Counting the vibrational levels of ¹¹B⁺–⁴He

Let ρ = r/(2.8 Å) > 0 be the scaled separation in ¹¹B⁺–⁴He, and u = 1/ρ. Without rotation, in cm⁻¹,

H = −B d²/dρ² + V, B = 0.7326, V = −260u⁴ + 528u⁶ − 1888u⁸ + 2376u¹⁰ − 1123u¹² + 188u¹⁴.

B belongs to the reduced mass 2.935 daltons. V was fitted to counterpoise-corrected CCSD(T) energies in a diffuse triple-zeta basis from 2.3 to 6.3 Å (rms error 0.1% of the depth), so its coefficients are not the true long-range constants. The rounded numbers define H, whose continuum starts at 0.

Bound the number N of negative eigenvalues, and the scattering length of this model. All claims are about this model, not about experiment.

Bounds on the scattering length, and figures marked "at least" or "at most", are rounded outwards (lower ones down, upper ones up).

The substitution ψ(ρ) = ρφ(u) turns ⟨H⟩/B into ∫(φ′² + qφ²)du, where bound states have φ(0) = 0, and

q = V/(Bu⁴) ≈ −354.9 + 720.7u² − 2577u⁴ + 3243u⁶ − 1533u⁸ + 256.6u¹⁰.

The long tail is now a finite well, since q ≥ 0 beyond u ≈ 1.18707. Bargmann's bound is the integral of u|q| over that well, about 250.05 − 357.77 + 1201.8 − 1598.41 + 851.65 − 167.42 = 179.9, so N ≤ 179.

The curve Au⁶ − Cu⁴ is solvable at zero energy, by u·exp(−√(A/B)u²/2) times Laguerre polynomials, and gains a level each time C/√(AB) passes 3, 7, 11, …. It lies under V for A = 240 and C = 423.8, as 163.8 + 288u² − 1888u⁴ + 2376u⁶ − 1123u⁸ + 188u¹⁰ ≥ 0. Then C/√(AB) = 31.96, so N ≤ 8.

By Sturm's oscillation theorem, N is the number of nodes of the solution of φ″ = qφ that decays into the repulsive wall; it need not vanish at u = 0. Enclose q between staircases and integrate from a point beyond which q ≥ 0. The higher staircase, started with φ = 0, raises H and can only lose nodes. The lower one, started with φ′ = 0, can only gain them. On 5 steps of 0.24, with the phase 0.24√(−q) of each step in units of π:

u | q at most | phase | nodes so far | q at least | phase | nodes so far
1.2 to 0.96 | 22 | – | 0 | −277 | 1.27 | 1
0.96 to 0.72 | −276 | 1.27 | 1 | −329 | 1.39 | 3
0.72 to 0.48 | −290 | 1.30 | 2 | −324 | 1.38 | 4
0.48 to 0.24 | −289 | 1.30 | 4 | −322 | 1.37 | 5
0.24 to 0 | −321 | 1.37 | 5 | −355 | 1.44 | 7

These staircases give 5 ≤ N ≤ 7. Once the two counts agree, no level crosses zero between the staircases, and the scattering length −2.8φ′(0)/φ(0) Å lies between theirs. Starting from u = 1.6:

steps | N | scattering length (Å) | time
16 | 6 | [−120, 74] | 40 ms
64 | 6 | [−22, 8] | 200 ms
256 | 6 | [−13, −1] | 10 ms
1024 | 6 | [−7.8, −5.7] | 50 ms
4096 | 6 | [−6.98, −6.52] | 200 ms
16384 | 6 | [−6.81, −6.69] | 800 ms

So ¹¹B⁺–⁴He has exactly 6 vibrational levels in this model. Bargmann's integral is 30.0 times that, and the solvable curve has 2 too many. The semiclassical count, the integer part of ∫√(−q)du/π + 1/4 = 6.538, is right. Gribakin and Flambaum's estimate of the length is −52.7486 tan 6.0380265π = −6.332 Å, which is too high by at least 0.35 Å. Some other isotopes, with 16384 steps:

pair | B | semiclassical | N | scattering length (Å)
¹⁰B⁺–³He | 0.9276 | 5.84 | 5 | [−86.16, −85.77]
¹¹B⁺–³He | 0.9084 | 5.90 | 5 | [−145.83, −144.91]

Gaps and ratios use the printed bounds unless stated. Intermediate decimals and uncertified values are each rounded from full precision.